Diffusion coefficient of a generalized exclusion process with up to 2 particles a site

Each site of an infinite chain holds 0 to 2 particles. Strings of adjacent sites change at these rates:
10 ⇌ 01: 3 both ways
11 ⇌ 02: 1/2 forward, 1 back
20 ⇌ 11: 1 forward, 1/2 back
21 ⇌ 12: 1 both ways
In equilibrium the sites are independent, and 0, 1, 2 have probabilities 1/5, 2/5, 2/5. Particles are conserved, so there is no gap: if nothing else is conserved, hydrodynamics predicts that a wave of small wave number k relaxes at the rate Dk². Bound the Green–Kubo coefficient D.

Bounds are rounded outwards (lower ones down, upper ones up). Percentages come from the printed bounds, and the one after “at least” is rounded down.

The density is 6/5, and the particle number's variance per site is χ = 14/25. By the Varadhan–Spohn formula, Dχ is the infimum of ΣPc(d + δG)². The sum is over the forward moves, of probability P, rate c and particle displacement d, and δG is the change in any weighted count G of local patterns. G = 0 gives Dχ ≤ (2/25)(3) + (4/25)(1/2) + (2/25) + (4/25) = 14/25, so D ≤ 1.

Upper bounds. Let N count a pattern, with * for any site. Scaling one count optimally removes b²/A, where b = ΣPc·d·δG and A = ΣPc·δG². For G = N(12) − N(21), the flux Pc splits by (d, δG) as (1, −1): 48/625, (1, 0): 162/625, (1, 1): 112/625, (1, 2): 28/625. The distinct gains from a pattern of up to 3 sites that contains no 0, alone or less its mirror image:
G | b | A | D ≤
N(12) | 12/125 | 156/625 | 0.9341
N(112) | 24/625 | 0.1782 | 0.9853
N(122) | 24/625 | 0.1244 | 0.9789
N(12) − N(21) | 24/125 | 272/625 | 0.8488
N(112) − N(211) | 48/625 | 0.1925 | 0.9453
N(122) − N(221) | 48/625 | 0.1772 | 0.9406
Together, N(12) − N(21) and N(1*2) − N(2*1) have A = [[272,−88], [−88,288]]/625 and b = (24/125, 0). The weights −A⁻¹b = (−0.490, −0.150) remove b·A⁻¹b, and give D ≤ 0.8322.

Lower bounds. Take other reversible rates a, of either sign, on the same moves, such that forward minus backward rates in a window equal h(window less its last site) − h(window less its first). Then ΣPa·δG = 0 for every G, and Cauchy–Schwarz gives Dχ ≥ (ΣPad)²/Σ(Pa²/c).
With each rule padded to 2 sites, take a = 1 for 10→01, 1 for 11→02, 2 for 20→11, 1 for 21→12. Then h = [1] + 2[2], where brackets test a pattern. So Dχ ≥ (14/25)²/(62/75), and D ≥ 21/31.
With each rule padded to 4 sites, take a = 28 for 0100→0010, 32 for 0101→0011, 22 for 0102→0012, 32 for 1100→1010, 36 for 1101→1011, 26 for 1102→1012, 22 for 2100→2010, 26 for 2101→2011, 16 for 2102→2012, 9 for 0110→0020, 14 for 0111→0021, 16 for 0112→0022, 6 for 1110→1020, 11 for 1111→1021, 13 for 1112→1022, 2 for 2110→2020, 7 for 2111→2021, 9 for 2112→2022, 18 for 0200→0110, 12 for 0201→0111, 4 for 0202→0112, 28 for 1200→1110, 22 for 1201→1111, 14 for 1202→1112, 32 for 2200→2110, 26 for 2201→2111, 18 for 2202→2112, 6 for 0210→0120, 10 for 0211→0121, 10 for 0212→0122, 10 for 1210→1120, 14 for 1211→1121, 14 for 1212→1122, 10 for 2210→2120, 14 for 2211→2121, 14 for 2212→2122. Then h = 28[*1*] + 4[*11] − 6[*12] + 18[*2*] + 10[*21] + 14[*22] − 4[1*1] + 6[1*2] + 4[11*] − 8[111] − 14[112] + 10[12*] − 2[121] − 16[122] + 6[2*1] + 14[2*2] − 6[21*] − 14[211] − 12[212] + 14[22*] − 16[221] − 28[222]. So Dχ ≥ (904/125)²/(72096/625), and D ≥ 0.8096.

Optimizing over all patterns, or all such rates, within a window:
sites | independent choices of a | D ≥ | D ≤ | seconds
2 | 2 | 0.6785 | 0.8488 | <0.01
3 | 2 | 0.6785 | 0.8304 | 0.01
4 | 8 | 0.8099 | 0.8277 | 0.1
5 | 16 | 0.8143 | 0.8272 | 0.8
6 | 54 | 0.8242 | – | 0.5

So 0.8242 ≤ D ≤ 0.8272, a width of 0.36% of the upper bound. The uncorrelated estimate G = 0 is too high by at least 20%. With the same rates at other densities (a on 5 sites, G on 4):
density | bound from G = 0 | D ≥ | D ≤
22/101 | 2.211 | 2.150 | 2.160
10/17 | 1.522 | 1.336 | 1.361
42/25 | 0.8710 | 0.8079 | 0.8104
342/181 | 0.9196 | 0.9083 | 0.9087